Quenched free energy of a disordered mixture of dimers and trimers on a chain

Rods of two and three sites cover part of an infinite chain without overlapping. A step adds a site, with weight u if a dimer starts there, v if a trimer does, or w if it is empty. Steps are independently of type A with w = 4 or B with w = 1, equally likely, and u = 1 and v = 1 throughout. Bound γ = lim ⟨ln Z⟩/N = −βf per step.

Bounds are rounded outwards (lower ones down, upper ones up), and the gaps between them come from the printed numbers.

The state is how many further sites are already covered, 0, 1 or 2. From the old state (row) to the new (column), the transfer matrices are A = [4 1 1; 1 0 0; 0 1 0] and B = [1 1 1; 1 0 0; 0 1 0].

By Jensen, averaging Z itself bounds γ from above: (1/2)A + (1/2)B = [5 2 2; 2 0 0; 0 2 0]/2 has the characteristic polynomial 2λ³ − 5λ² − 2λ − 2 and top eigenvalue 2.9533, so γ ≤ 1.0830. Multiplying each type's matrix by some c > 0 only adds ⟨ln c⟩ to γ, but can improve this annealed bound (Morita). Annealing shifts the types' frequencies to 0.713 and 0.287, and c = (2, 5) counters that. It gives [13 7 7; 7 0 0; 0 7 0]/2, with eigenvalue 8.5265, and subtracting (1/2) ln 2 + (1/2) ln 5 leaves γ ≤ 0.9919. Such weights on runs of 2, 3 and 4 steps give 0.989926, 0.9899085 and 0.9899032. From below, ln Z is convex in the entries' logarithms, so each entry may be replaced by its geometric mean: [2 1 1; 1 0 0; 0 1 0] has eigenvalue 2.5468, and γ ≥ 0.9348.

End the product of matrices with the column e = (2, 1, 1), which doesn't change γ. A step M after the k steps W multiplies Z by a weighted mean of the ratios of WMe's components to We's, whatever came earlier. So the mean logarithms of the least and greatest ratio bound γ.
k = 0: Ae = (10, 2, 1): 1 to 5; Be = (4, 2, 1): 1 to 2. So ln 1 ≤ γ ≤ (1/2) ln 5 + (1/2) ln 2, or 0.000 ≤ γ ≤ 1.152.
k = 1: AAe = (43, 10, 2): 2 to 5; ABe = (19, 4, 2): 19/10 to 2; BAe = (13, 10, 2): 2 to 5; BBe = (7, 4, 2): 7/4 to 2. So (1/2) ln 2 + (1/4) ln(19/10) + (1/4) ln(7/4) ≤ γ ≤ (1/2) ln 5 + (1/2) ln 2, or 0.646 ≤ γ ≤ 1.152.
k = 2: AAAe = (184, 43, 10): 184/43 to 5; AABe = (82, 19, 4): 19/10 to 2; ABAe = (64, 13, 10): 13/4 to 5; ABBe = (34, 7, 4): 7/4 to 2; BAAe = (55, 43, 10): 55/13 to 5; BABe = (25, 19, 4): 19/10 to 2; BBAe = (25, 13, 10): 13/4 to 5; BBBe = (13, 7, 4): 7/4 to 2. So 0.957 ≤ γ ≤ 1.152.
k = 3: AAAAe = (789, 184, 43): 184/43 to 43/10; AAABe = (351, 82, 19): 19/10 to 351/184; AABAe = (279, 64, 13): 13/4 to 279/82; AABBe = (147, 34, 7): 7/4 to 147/82; ABAAe = (273, 55, 43): 55/13 to 43/10; ABABe = (123, 25, 19): 19/10 to 25/13; ABBAe = (123, 25, 13): 13/4 to 123/34; ABBBe = (63, 13, 7): 7/4 to 13/7; BAAAe = (237, 184, 43): 184/43 to 237/55; BAABe = (105, 82, 19): 19/10 to 21/11; BABAe = (87, 64, 13): 13/4 to 87/25; BABBe = (45, 34, 7): 7/4 to 9/5; BBAAe = (108, 55, 43): 55/13 to 108/25; BBABe = (48, 25, 19): 19/10 to 25/13; BBBAe = (48, 25, 13): 13/4 to 48/13; BBBBe = (24, 13, 7): 7/4 to 13/7. So 0.957 ≤ γ ≤ 0.995.

Gaps are relative to the plain annealed bound's excess over the last row's midpoint, 0.0931.
k | sequences | γ ≥ | γ ≤ | gap | time
3 | 16 | 0.957 | 0.995 | 41% | <0.01 s
4 | 32 | 0.9842 | 0.9940 | 11% | <0.01 s
5 | 64 | 0.9892 | 0.9934 | 4.5% | <0.01 s
6 | 128 | 0.98920 | 0.99005 | 0.91% | <0.01 s
7 | 256 | 0.98976 | 0.99000 | 0.26% | <0.01 s
8 | 512 | 0.989886 | 0.989974 | 0.095% | <0.01 s
10 | 2,048 | 0.9898989 | 0.9899041 | 0.0056% | 0.01 s
12 | 8,192 | 0.98990179 | 0.98990222 | 0.00046% | 0.05 s

The periodic chain AB = [5 5 4; 1 1 1; 1 0 0] grows at 0.9455 per step, below γ. Long pure stretches, with eigenvalues 4.2876 and 1.8393, give 1.0326, above γ.